Searching for the best lower bound from a fixed number of operators: 8 electrons in 6 orbitals of the anion [CH-]1OO1

The anion CHO₂⁻ (SMILES [CH-]1OO1, with its heavy atoms numbered from the left). Bond lengths in Å: C–O2 1.45; C–H 1.16. We keep 8 electrons in 6 atom-centred combinations of RHF/cc-pVDZ orbitals, and freeze the other 16. They are 1 = sp(C→O2), 2 = sp(O2→C), 3 = sp(C→H), 4 = s(H), 5 = p(O2), 6 = sp(C).

Let a_p and b_p remove an up and a down electron from orbital p, and E_pq = a_p†a_q + b_p†b_q. Then H = Σ h_pq E_pq + ½ Σ (pq|rs) (E_pq E_rs − δ_qr E_ps) is defined by these rounded integrals, with h_pq = h_qp and (pq|rs) = (qp|rs) = (rs|pq). Any others are set to zero. That can drop small repulsion integrals, apart from their mean field, which we add to h. With that and the rounding, this H is only a model of the active space. Energies are in millihartree.
h11 = −3253, h22 = −3852, h33 = −3200, h44 = −2366, h55 = −3435, h66 = −2917, h12 = −353, h13 = −150, h14 = −70, h15 = 3, h16 = −179, h23 = −28, h24 = −20, h25 = 3, h26 = 1, h34 = −342, h35 = 71, h36 = −91, h45 = −4, h46 = −111, h56 = −61
(11|11) = 717, (11|22) = 481, (11|33) = 631, (11|44) = 361, (11|55) = 394, (11|66) = 538, (22|22) = 976, (22|33) = 372, (22|44) = 260, (22|55) = 766, (22|66) = 322, (33|33) = 800, (33|44) = 474, (33|55) = 323, (33|66) = 539, (44|44) = 760, (44|55) = 242, (44|66) = 320, (55|55) = 797, (55|66) = 283, (66|66) = 638
(12|12) = 14, (13|13) = 64, (14|14) = 5, (15|15) = 4, (16|16) = 60, (25|25) = 63, (26|26) = 4, (34|34) = 15, (36|36) = 48, (46|46) = 8
(11|12) = 18, (11|13) = 32, (11|14) = 8, (11|16) = 46, (11|26) = 4, (11|34) = −17, (11|46) = 16, (11|56) = 6, (22|13) = 34, (22|14) = 9, (22|16) = 48, (22|23) = −13, (22|24) = −4, (22|26) = −34, (22|34) = −6, (22|35) = −4, (22|36) = −17, (22|46) = 7, (33|13) = 26, (33|15) = −7, (33|16) = −13, (33|23) = 5, (33|25) = −7, (33|26) = 10, (33|34) = 5, (33|35) = 11, (33|36) = 46, (33|46) = 6, (33|56) = 6, (44|13) = 18, (44|14) = −12, (44|15) = −9, (44|16) = −16, (44|25) = −11, (44|26) = 4, (44|34) = 25, (44|35) = 4, (44|36) = 37, (44|46) = −35, (44|56) = 5, (55|12) = −8, (55|13) = 24, (55|14) = 9, (55|16) = 35, (55|23) = −12, (55|26) = −28, (55|34) = −4, (55|36) = −17, (55|46) = 5, (66|12) = −7, (66|13) = −35, (66|14) = 9, (66|15) = 6, (66|23) = 7, (66|25) = 7, (66|26) = 15, (66|34) = −20, (66|35) = 5, (66|46) = 27
(12|13) = 8, (12|16) = 11, (12|35) = −4, (12|36) = −5, (13|15) = −5, (13|16) = 13, (13|25) = −10, (13|26) = −6, (13|34) = 5, (13|46) = −6, (14|16) = 5, (14|36) = −5, (15|16) = 4, (15|36) = −4, (16|23) = −4, (16|25) = 6, (16|26) = −7, (16|34) = −6, (16|35) = −4, (16|36) = −25, (16|46) = 5, (25|36) = −4, (26|36) = 4, (34|36) = 9, (35|36) = 4, (36|46) = −9

E₀ is the lowest energy of this finite-basis H for 8 electrons with total spin 0. ⟨H⟩ is linear in the moments γ_pq = ⟨E_pq⟩ and Γ(pq|rs) = ⟨E_pq E_rs⟩ − δ_qr γ_ps, the spin-free one- and two-electron reduced density matrices (RDMs). As H is real, we can take the state to be real, with γ_pq = γ_qp and Γ(pq|rs) = Γ(rs|pq) = Γ(qp|sr). Minimizing ⟨H⟩ over all values of the moments that meet a chosen set of necessary conditions is a semidefinite program, and gives a lower bound (the variational 2-RDM method, or bootstrap).

Our operators are the excitations E_pq, the triplet excitations M_pq = √6 b_p†a_q, the singlet pairs S_pq = b_q a_p + b_p a_q, the triplet pairs T_pq = √6 a_q a_p, the hole pairs S† and T†, and c_p = √2 a_p and c†. The square roots only clear fractions. Averaging a state over all directions of its spin leaves γ and Γ unchanged, so we always do so, for trial states too. Then γ and Γ determine the averages of our operators' products. Normal ordering gives
⟨E_pq†E_rs⟩ = δ_pr γ_qs + Γ(qp|rs)
⟨S_pq†S_rs⟩ = Γ(pr|qs) + Γ(ps|qr)
⟨T_pq†T_rs⟩ = Γ(pr|qs) − Γ(ps|qr)
For holes, add 2δ_pq w_rs + 2δ_rs w_pq − δ_ps w_rq − δ_rq w_ps to each Γ(pq|rs), where w = δ − γ.

The N-representability conditions that we impose are:
- Sum rules, two for the number of electrons and one for the total spin: Σ γ_pp = 8, Σ_r Γ(pq|rr) = 7γ_pq and Σ_r Γ(pr|rq) = −2γ_pq.
- Box bounds: 0 ≤ γ_pp ≤ 2, 0 ≤ Γ(pp|qq) ≤ 4, and any other γ is within ±1 and Γ within ±2.
- ⟨A†A⟩ ≥ 0 for each single operator A above.
- The square O†O has ⟨O†O⟩ ≥ 0 for every real combination O of the operators in a chosen basis, so that their moment matrix ⟨A†B⟩ is positive semidefinite. It has a block for each type of operator, and the constant 1 counts as type E. Complete blocks give the P (S, T), Q (S†, T†) and G (E, M) conditions.

This H is small enough to diagonalize, so we do that first. To make a trial state, we take the main kets of the exact lowest state, and optimize and round their amplitudes. This trial state, which we don't normalize, gives an upper bound. In its kets, pq creates the singlet pair a_p†b_q† + a_q†b_p†, and pp creates a_p†b_p†.
ψ = 100|22 34 55 66⟩ + 82|22 33 55 66⟩ + 82|22 44 55 66⟩ + 76|12 34 55 66⟩ + 65|12 44 55 66⟩ + 57|12 33 55 66⟩ + 35|11 34 55 66⟩ + 33|11 44 55 66⟩ + 25|11 33 55 66⟩ + 14|22 33 45 66⟩ − 12|22 35 44 66⟩ + 7|12 33 45 66⟩ − 7|12 35 44 66⟩ − 6|11 22 34 55⟩ − 5|11 22 33 55⟩ − 5|11 22 44 55⟩ − 5|22 33 44 55⟩ − 5|24 33 55 66⟩ − 4|12 33 44 55⟩ + 4|23 44 55 66⟩ − 3|11 22 55 66⟩ + 3|11 24 33 55⟩ − 3|11 24 55 66⟩ + 3|11 33 45 66⟩ + 3|13 22 44 55⟩ + 3|13 24 55 66⟩ − 3|14 22 33 55⟩ − 3|22 33 46 55⟩ − 2|11 23 44 55⟩ − 2|11 23 55 66⟩ − 2|11 33 44 55⟩ − 2|11 35 44 66⟩ − 2|12 33 46 55⟩ + 2|13 44 55 66⟩ + 2|14 22 55 66⟩ − 2|14 33 55 66⟩ − 2|22 36 44 55⟩ − |11 22 34 66⟩ − |11 26 34 55⟩ − |12 36 44 55⟩
Its energy is U ≈ −14863.011, and its correlation energy, counted from the determinant of its most occupied natural orbitals, is 37. The orbitals hold 0.61, 1.39, 0.98, 1.04, 1.99 and 1.99 electrons. By the gap we mean U minus the lower bound, and by a gain or loss a rise or fall of the lower bound. We also solve with complete blocks beforehand, and use that bound and E₀ to judge our progress and decide when to stop.

We start with these operators in the basis:
Complete blocks: S
The bound is then −17851.

We may add 8 operators, and want the smallest gap. We first choose them greedily. At each step we look for single operators or small groups that would rule out the current minimizer, and shortlist them, mainly by cheap estimates that use ψ. We try each candidate by solving again, and keep the one that raises the bound most per operator. Those that we show or work through are picked afterwards: the winner, and a sample that favours large gains and violations. Choices are made before rounding, and ties or very near ties are broken arbitrarily. Gains, losses and computed bounds follow from the rounded gaps, so a very small gain or loss shows as zero. Moments, matrix entries, weights and other diagnostics are each rounded from unrounded values, so they can disagree in the last digits, or show as zero when small. Numbers are computed in floating point unless they are called proved. Proved bounds are rounded outwards, and the windows between them come from the printed numbers. By the minimizer we mean the optimal moments, taken near their analytic centre if they aren't unique.

The dual solution is a certificate: it writes ⟨H⟩ as the bound plus nonnegative terms, such as weighted squares. A term's slack is its value in ψ, so the slacks add up to the gap and show where the bound, or ψ, falls short. In a tight certificate, an operator's square can therefore have a large weight only if the operator nearly annihilates ψ. A certificate's split into squares isn't unique, so squares that we quote in different places can come from different splits.

Step 1. The gap is 2988. We try 12 candidates, and show 10.
(a) The minimizer has Γ(36|44) = −2 (0.00 in ψ; coefficient 74 in ⟨H⟩, counting every term with this moment) and Γ(34|46) = 1.95 (−0.02 in ψ; coefficient 0 in ⟨H⟩). For A = T34† and B = T46†,
⟨A†A⟩ = 6 − 3γ33 − 3γ44 + Γ(33|44) − Γ(34|43) = 0
⟨A†B⟩ = 3γ36 + Γ(34|46) − Γ(36|44) = 5.81, ⟨B†B⟩ = 6 − 3γ44 − 3γ66 + Γ(44|66) − Γ(46|64) = 0
So O = A − B has ⟨O†O⟩ = −12, against less than 0.1 in ψ.
Adding T34† and T46† would constrain Γ(36|44), whose box-bound term has slack 113. They gain 272.
(b) The minimizer has Γ(16|44) = 2 (0.00 in ψ; coefficient −32 in ⟨H⟩), γ11 = 1.01, γ44 = 1.04, Γ(16|61) = −0.97 and Γ(44|44) = 0.07. For O = E61 − 0.8 E44,
⟨O†O⟩ = [γ11 + Γ(16|61)] + 0.64[γ44 + Γ(44|44)] − 1.6Γ(16|44) = 0.04 + 0.71 − 3.20 = −2.45, against 0.95 in ψ.
Adding E44 and E61 would constrain Γ(16|44), whose box-bound term has slack 194. They gain 140.
Gains from other candidates: E22, E33 and E61 → 211; E33 and E61 → 101; S34† and S44† → 181; T12† and T26† → 92; T13† and T36† → 109; T14†, T34† and T46† → 362; T45† and T46† → 17; c3†, c4† and c6† → 257.
We keep T34† and T46†. Since T46† puts an electron into the nearly full sp(C), it nearly annihilates ψ, and its square averages to only 0.0063 there. The new certificate has T46† in the square of T34† − 0.66 T46†, with weight 38, and its cross terms with T46† supply 50 of the coefficient 74 of Γ(36|44) in ⟨H⟩.

Step 2. The gap is 2716. We try 16 candidates, and show 10.
Terms with most slack, taking at most one from each block: the square of S44 + 0.54 S34 + 0.53 S35 + 0.48 S33 + … with weight 34 has 203; 94(2 − Γ(16|33)) has 188.
(a) The minimizer has Γ(16|44) = 2 (0.00 in ψ; coefficient −32 in ⟨H⟩), γ11 = 1.03, γ44 = 1.03, Γ(16|61) = −1.03 and Γ(44|44) = 0.05. For O = E61 − 0.8 E44,
⟨O†O⟩ = [γ11 + Γ(16|61)] + 0.64[γ44 + Γ(44|44)] − 1.6Γ(16|44) = 0.00 + 0.69 − 3.20 = −2.51, against 0.95 in ψ.
Adding E44 and E61 would constrain Γ(16|44), whose box-bound term has slack 187. They gain 145.
(b) The minimizer has Γ(16|34) = 2 (0.00 in ψ; coefficient −12 in ⟨H⟩) and Γ(14|36) = −1.80 (0.00 in ψ; coefficient −10 in ⟨H⟩). For A = T13† and B = T46†,
⟨A†A⟩ = 6 − 3γ11 − 3γ33 + Γ(11|33) − Γ(13|31) = 0
⟨A†B⟩ = Γ(14|36) − Γ(16|34) = −3.80, ⟨B†B⟩ = 6 − 3γ44 − 3γ66 + Γ(44|66) − Γ(46|64) = 0
So O = A + B has ⟨O†O⟩ = −7.6, against 2.1 in ψ.
Adding T13† would constrain Γ(14|33) and Γ(16|34), whose box-bound terms have slack 57 + 4 = 61. It gains 50.
(c) The minimizer has Γ(25|66) = −2 (0.01 in ψ; coefficient 14 in ⟨H⟩) and Γ(16|22) = −2 (0.00 in ψ; coefficient 96 in ⟨H⟩). For A = T12†, B = T26†, C = T56† and D = T15†,
⟨A†A⟩ = 6 − 3γ11 − 3γ22 + Γ(11|22) − Γ(12|21) = 0
⟨A†B⟩ = 3γ16 + Γ(12|26) − Γ(16|22) = 4.02, ⟨B†B⟩ = 6 − 3γ22 − 3γ66 + Γ(22|66) − Γ(26|62) = 0
⟨A†C⟩ = Γ(15|26) − Γ(16|25) = 4, ⟨B†C⟩ = −3γ25 + Γ(25|66) − Γ(26|65) = −3.91, ⟨C†C⟩ = 6 − 3γ55 − 3γ66 + Γ(55|66) − Γ(56|65) = 0
⟨A†D⟩ = −3γ25 + Γ(11|25) − Γ(12|51) = −3.91, ⟨B†D⟩ = Γ(12|56) − Γ(16|52) = 3.93, ⟨C†D⟩ = 3γ16 + Γ(15|56) − Γ(16|55) = 3.60, ⟨D†D⟩ = 6 − 3γ11 − 3γ55 + Γ(11|55) − Γ(15|51) = 0.70
So O = A − B − C + 0.9D has ⟨O†O⟩ = −44, against less than 0.1 in ψ.
Adding T12†, T15†, T26† and T56† would constrain Γ(16|22), Γ(25|66), Γ(12|56), Γ(16|25) and 3 more, whose box-bound terms have slack 56 + 34 + 24 + 15 + 18 = 147. They gain 422.
Gains from other candidates: S33†, S34† and S36† → 173; S34† and S44† → 179; T14† → 90; T16† → 19; T36† → 13; T45† → 16; c3†, c4† and c6† → 181.
We keep T12†, T15†, T26† and T56†. Since T15† puts an electron into the nearly full p(O2), it nearly annihilates ψ, and its square averages to only 0.034 there. The new certificate has T15† in the square of T56† − 0.79 T15† − 0.15 T12† + 0.12 T26†, with weight 30, and its cross terms with T15† supply 48 of the coefficient 70 of Γ(16|55) in ⟨H⟩.

Step 3. The gap is 2294. We try 16 candidates, and show 11.
(a) The minimizer has Γ(34|44) = −0.01 (0.51 in ψ; coefficient 50 in ⟨H⟩), Γ(34|43) = −0.26 (0.57 in ψ; coefficient 15 in ⟨H⟩), Γ(44|44) = 0.10 (0.44 in ψ), γ33 = 1.21, γ34 = 1, γ44 = 1.05 and Γ(33|44) = 0.52. For O = S34† + S44†,
⟨O†O⟩ = [2 − γ33 − γ44 + Γ(33|44) + Γ(34|43)] + [4 − 4γ44 + 2Γ(44|44)] + 2[2Γ(34|44) − 2γ34] = 0.00 + 0.00 − 4.04 = −4.04, against 0.06 in ψ.
Adding S34† and S44† would constrain γ34, whose box-bound term has slack 17. They gain 212.
(b) The minimizer has Γ(15|66) = −2 (0.00 in ψ; coefficient 12 in ⟨H⟩) and Γ(16|65) = 2 (0.00 in ψ; coefficient 0 in ⟨H⟩). For A = T16† and B = T56†,
⟨A†A⟩ = 6 − 3γ11 − 3γ66 + Γ(11|66) − Γ(16|61) = 0
⟨A†B⟩ = −3γ15 + Γ(15|66) − Γ(16|65) = −5.32, ⟨B†B⟩ = 6 − 3γ55 − 3γ66 + Γ(55|66) − Γ(56|65) = 0.27
So O = A + B has ⟨O†O⟩ = −10, against less than 0.1 in ψ.
Adding T16† would constrain Γ(12|61), γ12, Γ(16|65), Γ(14|66) and Γ(13|64), whose box-bound terms have slack 61 + 43 + 23 + 20 + 4 = 151. It gains 68.
Gains from other candidates: M31 and M41 → 97; S33† and S34† → 131; T13† → 69; T23† → 92; T24† → 16; T35† → 61; T36† → 57; T45† → 25; c1† and c2† → 79.
We keep S34† and S44†. The operator S34† + S44† puts an electron into the bonding combination of sp(C→H) and s(H), φ3 + φ4 (where φ_p is orbital p), which already holds 1.98 electrons. So its square averages to only 0.055 in ψ, against 1.2 for S34† alone. The new certificate has S34† in the square of S44† + 0.94 S34†, with weight 85, and its cross terms with S34† supply −320 of the coefficient −684 of γ34 in ⟨H⟩.

With 8 operators added, the bound is −16945 and the gap is 2082.

Later choices can make earlier ones redundant, so we next try swaps. We take out each of the added operators in turn, try up to 20 likely others in its place, and list the best of them. For up to seven rounds we make the best swap, unless it gains very little. After the first round, a table may show only the best swap and a random sample of the others.

Swap 1. The gap is 2082.
take out | gap without it | put in | gap then
S34† | 2294 | T23† | 2202
S44† | 2294 | S33† | 2163
T12† | 2433 | T14† | 2357
T15† | 2369 | T16† | 2290
T26† | 2463 | T23† | 2371
T34† | 2337 | T23† | 2247
T46† | 2337 | T23† | 2247
T56† | 2400 | T23† | 2318
These swaps would gain very little, if anything, so we stop.

A greedy search favours the blocks that it has already opened. So for each block that lacks more than 6 operators at the start, we also try filling it first, and using the others only once it stops gaining. In both stages we undo any last steps that gain little per operator. These are the operators picked, with the gap after each:
Block E first: E22, E31, E44 and E61 → 2701; E63 → 2477; E33 → 2333; E55 → 2093; E26 → 1930.
Block M first: M14 and M64 → 2865; M33 → 2785; M34 → 2732; M25, M35 and M65 → 2576; M61 → 2507.
Block S† first: S34† and S44† → 2807; S33† and S36† → 2623; S46† → 2560; S66† → 2505; S11† → 2455; S45† → 2407.
Block T first: T13 and T36 → 2901; T16 → 2766; T34 → 2699; T12 → 2639; T35 → 2580; T23 → 2519; T15 → 2445.
Block T† first: T34† and T46† → 2716; T12†, T15†, T26† and T56† → 2294; T23† → 2202; T36† → 2113.
We also try a beam search, with a tighter shortlist. It extends each basis by only its most promising candidates, and keeps the best four such bases of each size, counting those with equal gaps as one. It picks these, with the gap after each: T34† and T46† → 2716; T16† → 2697; T12†, T15†, T26† and T56† → 2226; T36† → 2073.

We can also work downwards, by completing blocks and then repeatedly dropping the new operators that the certificate needs least, until few enough are left:
blocks completed | new operators | gap with them all | left after pruning | gap
E | 37 | 23.88 | 1, E12, E21, E22, E34, E44, E61, E63 | 1944
M | 36 | 97.8 | M16, M26, M31, M36, M41, M46, M61, M62 | 2598
S† | 21 | 1870 | S11†, S12†, S13†, S22†, S23†, S33†, S34†, S44† | 2554
T | 15 | 1943 | T13, T14, T16, T26, T35, T36, T46, T56 | 2613
T† | 15 | 756 | T13†, T14†, T23†, T24†, T35†, T36†, T45†, T46† | 2637
all | 136 | 2.670 | 1, E12, E21, E22, E34, E44, E55, E61 | 2088

The best choice that we kept is E22, E26, E31, E33, E44, E55, E61 and E63, with a gap of 1930 against the greedy 2082. It has 0 operators in common with the greedy choice.

Completing every block, which gives all of P, Q and G, would leave a gap of 2.670. Adding the T1 and T2 conditions as well, ⟨O†O + OO†⟩ ≥ 0 for every cubic O, would leave 1.186.

The sum-of-squares certificate for the conditions that we chose, rounded to rational numbers and verified in exact arithmetic, proves E₀ ≥ −16793. These are some of its main squares:
weight | operator | slack
107 | S36 − 0.54 S16 − 0.33 S46 + 0.09 S56 + … | 62
99 | S13 − 0.26 S14 + 0.13 S15 − 0.13 S66 + … | 17
83 | E33 − 0.57 E55 − 0.55 E22 + 0.48 E44 + … | 35
82 | S46 − 0.41 S44 − 0.19 S16 + 0.09 S34 + … | 94
67 | S16 − 0.27 S26 − 0.23 S66 + 0.23 S11 + … | 40
62 | S24 − 0.42 S23 − 0.2 S26 − 0.18 S14 + … | 18
The operator S36 − S46 takes an electron from the antibonding combination of sp(C→H) and s(H), φ3 − φ4, which holds only 0.04 electrons. So its square averages to only 0.074 in ψ, against 1.0 for S36 alone.

With the trial state, we have proved −16793 ≤ E₀ ≤ −14863, a window of 1930, or 52 times ψ's correlation energy. Our earlier diagonalization gave E₀ ≈ −14864, so the lower bound is off by 1929 and the upper by 1.